Density-matrix bounds for nitrogen dioxide (NO₂) as the N–O1 bond stretches, (7e, 7o)

The model geometry is C2v, with these bond lengths in Å: each N–O 1.18. Angle: O1–N–O2 135°. From there N–O1 is set to r = 1, 1.18, 1.4, 1.7 and 2 Å, the pieces moving rigidly. At each point H is the Coulomb Hamiltonian of 7 electrons in the 7 natural orbitals of a ²A′ CASSCF/cc-pVDZ solution, with 8 inner orbitals (6 a′, 2 a″) kept full. This finite model is defined by its integrals in double precision, and its lower bounds say nothing about the continuum.

Orbitals at 1.18 Å (Cs labels; main atomic weights):
1 (a′): σ(N–O2); N 2s 43%, O2 2p 42%
2 (a′): in-plane π(N–O1); O1 2p 55%, N 2p 36%
3 (a′): σ(N–O1); O1 2p 52%, N 2p 34%
4 (a′): in-plane π*(N–O); O1 2p 39%, N 2p 32%
5 (a′): σ*(N–O1); O1 2p 31%, N 2p 27%, N 2s 21%
6 (a′): σ*(N–O2); N 2p 38%, O2 2p 30%
7 (a″): π*(N–O); N 2p 49%, O2 2p 21%, non-valence 15%

E(r) is H's lowest doublet eigenvalue, in millihartree (mEh) from −204.039 hartree. The correlation energy will mean its depth below Φ, the high-spin determinant of these orbitals with most weight in that state. How do the lower bounds hold up along this path, and what do they prove about its shape?

Energy bounds are rounded outwards (lower ones down, upper ones up). The gaps and percentages that follow come from the printed numbers.

⟨H⟩ is linear in the one- and two-electron density matrices (the moments), so its minimum under conditions that every state obeys is a lower bound, here certified in interval arithmetic. The minimizing moments are called the optimum. With annihilators a, occupations n = a†a and their total N, ⟨B†B⟩ ≥ 0 for any linear combination B of monomials aa (D), a†a† (Q) or a†a (G). For aaa (T1) or a†aa (T2), the three-electron terms cancel in ⟨B†B + BB†⟩ ≥ 0. With S_z = S = 1/2, the sum rules are ⟨X(N↑ − 4)⟩ = ⟨X(N↓ − 3)⟩ = ⟨XS₊⟩ = 0 for X = 1 or a†a.

Full CI gives the trial state Ψ (²A′), which is numerically exact, so the gaps below are the lower bounds' own slack.
r | natural occupations | weight of Φ | correlation energy | E ≤
1 Å | 1.99 1.99 1.99 1.00 0.01 0.01 0.00 | 0.98 | 49.9 | 12.338
1.18 Å | 1.99 1.98 1.98 1.01 0.02 0.02 0.01 | 0.97 | 66.4 | −66.255
1.4 Å | 1.99 1.97 1.94 1.01 0.06 0.02 0.02 | 0.95 | 86.2 | −42.437
1.7 Å | 1.98 1.98 1.81 1.00 0.20 0.02 0.00 | 0.88 | 112 | −23.578
2 Å | 1.99 1.98 1.54 1.00 0.47 0.02 0.00 | 0.71 | 166 | −27.817

Lower bounds, with each gap as a share of the correlation energy:
r | DQ | DQG | DQG+T1 | DQG+T1+T2
1 Å | −105.0 (235%) | 7.11 (10%) | 11.216 (2.2%) | 12.283 (0.11%)
1.18 Å | −229.9 (246%) | −74.49 (12%) | −68.62 (3.6%) | −66.418 (0.25%)
1.4 Å | −359 (367%) | −53.90 (13%) | −46.49 (4.7%) | −42.681 (0.28%)
1.7 Å | −563 (482%) | −32.61 (8.1%) | −26.33 (2.5%) | −23.841 (0.23%)
2 Å | −621 (357%) | −33.71 (3.6%) | −29.726 (1.2%) | −28.045 (0.14%)
mean seconds | 1.2 | 2.0 | 3.4 | 25

Next is the DQG optimum, uncertified. An eigenvalue is the least value of a condition's mean square over B with coefficients of norm 1 (– if above −10⁻⁵).
r | DQG gap | largest difference from Ψ's occupations | T1 eigenvalue | T2 eigenvalue | gap closed by T1
1 Å | 5.228 | 0.0054 | −0.0032 | −0.0064 | 79%
1.18 Å | 8.235 | 0.0096 | −0.0038 | −0.0075 | 71%
1.4 Å | 11.463 | 0.013 | −0.0070 | −0.011 | 65%
1.7 Å | 9.032 | 0.0093 | −0.0085 | −0.011 | 70%
2 Å | 5.893 | 0.0065 | −0.0071 | −0.0075 | 68%

At 1.18 Å, Ψ has the leading weights |2221000⟩ 0.971, |2112100⟩ 0.0077, |2201200⟩ 0.0039 (digits are occupations of that point's natural orbitals, in order). The DQG optimum violates T1, for example on orbitals 1 [σ(N–O2)], 6 [σ*(N–O2)] and 7 [π*(N–O)]. For B = a₇↓a₆↑a₁↓ (braces are anticommutators), {B†, B} = n₁↓n₆↑n₇↓ + (1−n₁↓)(1−n₆↑)(1−n₇↓) = 1 − n₁↓ − n₆↑ − n₇↓ + n₁↓n₆↑ + n₁↓n₇↓ + n₆↑n₇↓ has the mean 0.0013 in Ψ, but −0.0010 in that optimum. Alone, this inequality gives E ≥ −74.47, closing 0.2% of the gap.

That optimum also violates T2, for example on orbitals 1 [σ(N–O2)], 3 [σ(N–O1)] and 7 [π*(N–O)]. Take B₁ = a†₁↑a₇↑a₃↓ and B₂ = a†₃↑a₇↑a₁↓.
rounded mean of | Ψ | DQG
{B₁†, B₁} = (1−n₁↑)n₃↓n₇↑ + n₁↑(1−n₃↓)(1−n₇↑) = n₁↑ − n₁↑n₃↓ − n₁↑n₇↑ + n₃↓n₇↑ | 0.0105 | 0.0113
{B₂†, B₂} = n₁↓(1−n₃↑)n₇↑ + (1−n₁↓)n₃↑(1−n₇↑) | 0.0039 | −0.0002
{B₁†, B₂} = −[n₇↑ + (1−n₇↑)]a†₃↑a†₃↓a₁↓a₁↑ = −a†₃↑a†₃↓a₁↓a₁↑ | −0.0019 | −0.0032
The last column's −0.0002 for B₂ is already impossible, and the cross term makes it worse. For B = B₁ + 3B₂, ⟨B†B + BB†⟩ = 0.0113 − 9×0.0002 − 6×0.0032 = −0.0097, against 0.0342 in Ψ. Alone, this 2×2 block gains next to nothing.

At 1.4 Å, where the DQG gap is largest in mEh, Ψ has the leading weights |2221000⟩ 0.946, |2201200⟩ 0.013, |2112100⟩ 0.0081. The DQG optimum violates T1, for example on orbitals 1 [σ(N–O2)], 5 [σ*(N–O1)], 6 [σ*(N–O2)] and 7 [π*(N–O)]. Take B₁ = a₇↑a₅↓a₁↓ and B₂ = a₇↑a₆↓a₁↓.
rounded mean of | Ψ | DQG
{B₁†, B₁} = n₁↓n₅↓n₇↑ + (1−n₁↓)(1−n₅↓)(1−n₇↑) = 1 − n₁↓ − n₅↓ − n₇↑ + n₁↓n₅↓ + n₁↓n₇↑ + n₅↓n₇↑ | 0.0045 | 0.0042
{B₂†, B₂} = n₁↓n₆↓n₇↑ + (1−n₁↓)(1−n₆↓)(1−n₇↑) | 0.0018 | −0.0003
{B₁†, B₂} = [n₁↓n₇↑ − (1−n₁↓)(1−n₇↑)]a†₅↓a₆↓ = −(1 − n₁↓ − n₇↑)a†₅↓a₆↓ | −0.0022 | −0.0044
The last column's −0.0003 for B₂ is already impossible, and the cross term makes it worse. For B = B₁ + B₂, ⟨B†B + BB†⟩ = 0.0042 − 0.0003 − 2×0.0044 = −0.0049, against 0.0019 in Ψ. Alone, this 2×2 block gives E ≥ −53.75, closing 1.3% of the gap.

That optimum also violates T2, for example on orbitals 1 [σ(N–O2)], 2 [σ(N–O1)] and 6 [σ*(N–O2)]. Take B₁ = a†₂↑a₆↑a₁↓ and B₂ = a†₁↑a₆↑a₁↓.
rounded mean of | Ψ | DQG
{B₁†, B₁} = n₁↓(1−n₂↑)n₆↑ + (1−n₁↓)n₂↑(1−n₆↑) = n₂↑ − n₁↓n₂↑ + n₁↓n₆↑ − n₂↑n₆↑ | 0.0039 | 0.0024
{B₂†, B₂} = (1−n₁↑)n₁↓n₆↑ + n₁↑(1−n₁↓)(1−n₆↑) | 0.0028 | 0.0006
{B₁†, B₂} = −[n₁↓n₆↑ − (1−n₁↓)(1−n₆↑)]a†₁↑a₂↑ = (1 − n₁↓ − n₆↑)a†₁↑a₂↑ | −0.0015 | −0.0026
In the last column the cross term's size exceeds the Cauchy–Schwarz limit √(0.0024×0.0006) = 0.0012. For B = B₁ + B₂, ⟨B†B + BB†⟩ = 0.0024 + 0.0006 − 2×0.0026 = −0.0022, against 0.0037 in Ψ. Alone, this 2×2 block gives E ≥ −53.86, closing 0.3% of the gap.

At 2 Å, Ψ has the leading weights |2221000⟩ 0.709, |2201200⟩ 0.176, |2211100⟩ 0.096. The DQG optimum violates T1, for example on orbitals 3 [σ(N–O1)], 4 [O1 2p] and 5 [σ*(N–O1)]. Take B₁ = a₅↓a₅↑a₄↓, B₂ = a₄↓a₃↓a₃↑ and B₃ = a₅↑a₄↓a₃↓.
rounded mean of | Ψ | DQG
{B₁†, B₁} = n₄↓n₅↑n₅↓ + (1−n₄↓)(1−n₅↑)(1−n₅↓) = 1 − n₄↓ − n₅↑ − n₅↓ + n₄↓n₅↑ + n₄↓n₅↓ + n₅↑n₅↓ | 0.7142 | 0.7179
{B₂†, B₂} = n₃↑n₃↓n₄↓ + (1−n₃↑)(1−n₃↓)(1−n₄↓) | 0.1781 | 0.1718
{B₃†, B₃} = n₃↓n₄↓n₅↑ + (1−n₃↓)(1−n₄↓)(1−n₅↑) | 0.0156 | 0.0156
{B₁†, B₂} = [n₄↓ + (1−n₄↓)]a†₅↑a†₅↓a₃↓a₃↑ = a†₅↑a†₅↓a₃↓a₃↑ | −0.3559 | −0.3528
{B₁†, B₃} = [n₄↓n₅↑ − (1−n₄↓)(1−n₅↑)]a†₅↓a₃↓ = −(1 − n₄↓ − n₅↑)a†₅↓a₃↓ | −0.1030 | −0.0952
{B₂†, B₃} = [n₃↓n₄↓ − (1−n₃↓)(1−n₄↓)]a†₃↑a₅↑ = −(1 − n₃↓ − n₄↓)a†₃↑a₅↑ | 0.0517 | 0.0531
For B = B₁ + 3B₂ − 2B₃, the last column gives ⟨B†B + BB†⟩ = 0.7179 + 9×0.1718 + 4×0.0156 − 6×0.3528 + 4×0.0952 − 12×0.0531 = −0.0467, against 0.0357 in Ψ. Alone, this 3×3 block, the better of two tried, gives E ≥ −33.40, closing 5.3% of the gap.

One point's lower bound and another's upper bound enclose E(2 Å) − E(1.18 Å), which the trial energies put at 38.438.
conditions | at least | at most | width over that
DQG | −33.71 − (−66.255) = 32.545 | −27.817 − (−74.49) = 46.673 | 37%
DQG+T1 | −29.726 − (−66.255) = 36.529 | −27.817 − (−68.62) = 40.803 | 11%
DQG+T1+T2 | −28.045 − (−66.255) = 38.21 | −27.817 − (−66.418) = 38.601 | 1.0%
DQG proves that 1.18 Å is the lowest of these points in this orbital space, whereas DQ cannot rule out 1 Å, 1.4 Å, 1.7 Å or 2 Å.